C–D stretches of acrylonitrile, deuterated, with 4 quanta

In acrylonitrile (SMILES C=CC#N), take 2 C–D bonds that share their C atom (with D in place of H), namely those of the CD₂ group, and no other motion. With Δrᵢ a bond's extension and Morse parameters a = 1.9 Å⁻¹, let xᵢ = aᵢΔrᵢ ∈ ℝ, pᵢ = −i∂/∂xᵢ and yᵢ = 1 − exp(−xᵢ). Masses, angles and B3LYP/def2-SVP force constants, rounded, give in cm⁻¹

H = 35.3(p₁² + p₂²) − 4.72p₁p₂ + 39500y₁² + 39400y₂² − 10y₁y₂.

With eigenvalues E₀ ≤ E₁ ≤ … counted by multiplicity, enclose the cluster E₁₀ to E₁₄, in which the bonds share 4 quanta. All claims are about this model, not about experiment.

Bounds, including derived ones and the highest Ritz value, are rounded outwards (lower ones down, upper ones up), and the fraction paid for each cross term is rounded up. Percentages come from the printed numbers.

Uncoupled, the Morse levels are 2361.652(v + ½) − 35.3(v + ½)² for bond 1 and 2358.661(v + ½) − 35.3(v + ½)² for bond 2. In products of those states the cluster's diagonal energies are 11083.1 for |40⟩; 11291.9 for |31⟩; 11359.5 for |22⟩; 11285.9 for |13⟩; 11071.1 for |04⟩. Moving one quantum gives elements such as ⟨40|H|31⟩ = −140.3, ⟨31|H|22⟩ = −172.1 and ⟨13|H|04⟩ = −140.2; for harmonic bonds 1 and 2 with a single quantum it would be −2.36·33.43 − 5/33.43 = −79.0, where 33.43 is the geometric mean of √(39500/35.3) and √(39400/35.3). The eigenvalues of this block are the usual local-mode estimate, and are not bounds.

To count levels, pay for each cross term out of its two squares (2|ab| ≤ a² + b²). That leaves 0.933 of the pᵢ² terms and 0.999 of the yᵢ² terms, so H is at least a sum of Morse oscillators with levels 2280.024(v + ½) − 32.9349(v + ½)² for bond 1 and 2277.136(v + ½) − 32.9349(v + ½)² for bond 2. It gives E₁₀ ≥ 10711.9, which is 239 too low. But it has just 15 states with at most 4 quanta, and the lowest of the others, |05⟩, proves E₁₅ ≥ 12659.7.

That is 1073 above the highest Ritz value in those 15 products, 11586.57, so Temple's inequality, with that Ritz vector's variance, gives E₁₄ ≥ 11547.69. For the other levels it would divide by spacings inside the cluster. Lehmann's method needs only the outer gap: if (H − λ)(H − 12659.7) is negative on a j-dimensional space, then E_(15−j) > λ. The table gives the distance between Lehmann's and Ritz's bounds before rounding (but with their floating-point margins), for three levels and for the widest in the cluster, which is also given relative to the cluster's spread of 625.

quanta in the basis | functions | E₀ | E₁₀ | E₁₄ | widest | widest/spread | time
≤ 4 | 15 | 0.00013 | 22 | 39 | 39 | 6.2% | 20 ms
≤ 6 | 28 | 2.1×10⁻⁶ | 4.3 | 1.2 | 4.3 | 0.69% | 30 ms
≤ 8 | 45 | 4.1×10⁻⁷ | 0.024 | 0.043 | 0.056 | 0.0090% | 40 ms
≤ 10 | 66 | 4.9×10⁻⁷ | 0.0011 | 0.0010 | 0.0015 | 0.00024% | 50 ms

The best enclosures are 2341.21491 ≤ E₀ ≤ 2341.21492 and the following. The last column is the Ritz state's weight on products with all quanta in one bond, uncertified.

level | enclosure | block's eigenvalue | which is | weight
E₁₀ | [10951.3655, 10951.3668] | 10957.57 | too high | 0.51
E₁₁ | [11002.7170, 11002.7183] | 11009.07 | too high | 0.80
E₁₂ | [11171.3108, 11171.3125] | 11178.42 | too high | 0.46
E₁₃ | [11357.0417, 11357.0432] | 11363.87 | too high | 0.19
E₁₄ | [11576.5062, 11576.5073] | 11582.54 | too high | 0.03

The same calculation encloses the lower clusters. The lowest 2 levels of a cluster span [151.20, 151.21] with 1 quantum, [120.10, 120.11] with 2, [85.911, 85.912] with 3 and [51.350, 51.353] with 4. So for these C–D bonds the span provably shrinks from 1 to 4 quanta.

Gaps and ratios use the printed bounds unless stated. Intermediate decimals and uncertified values are each rounded from full precision.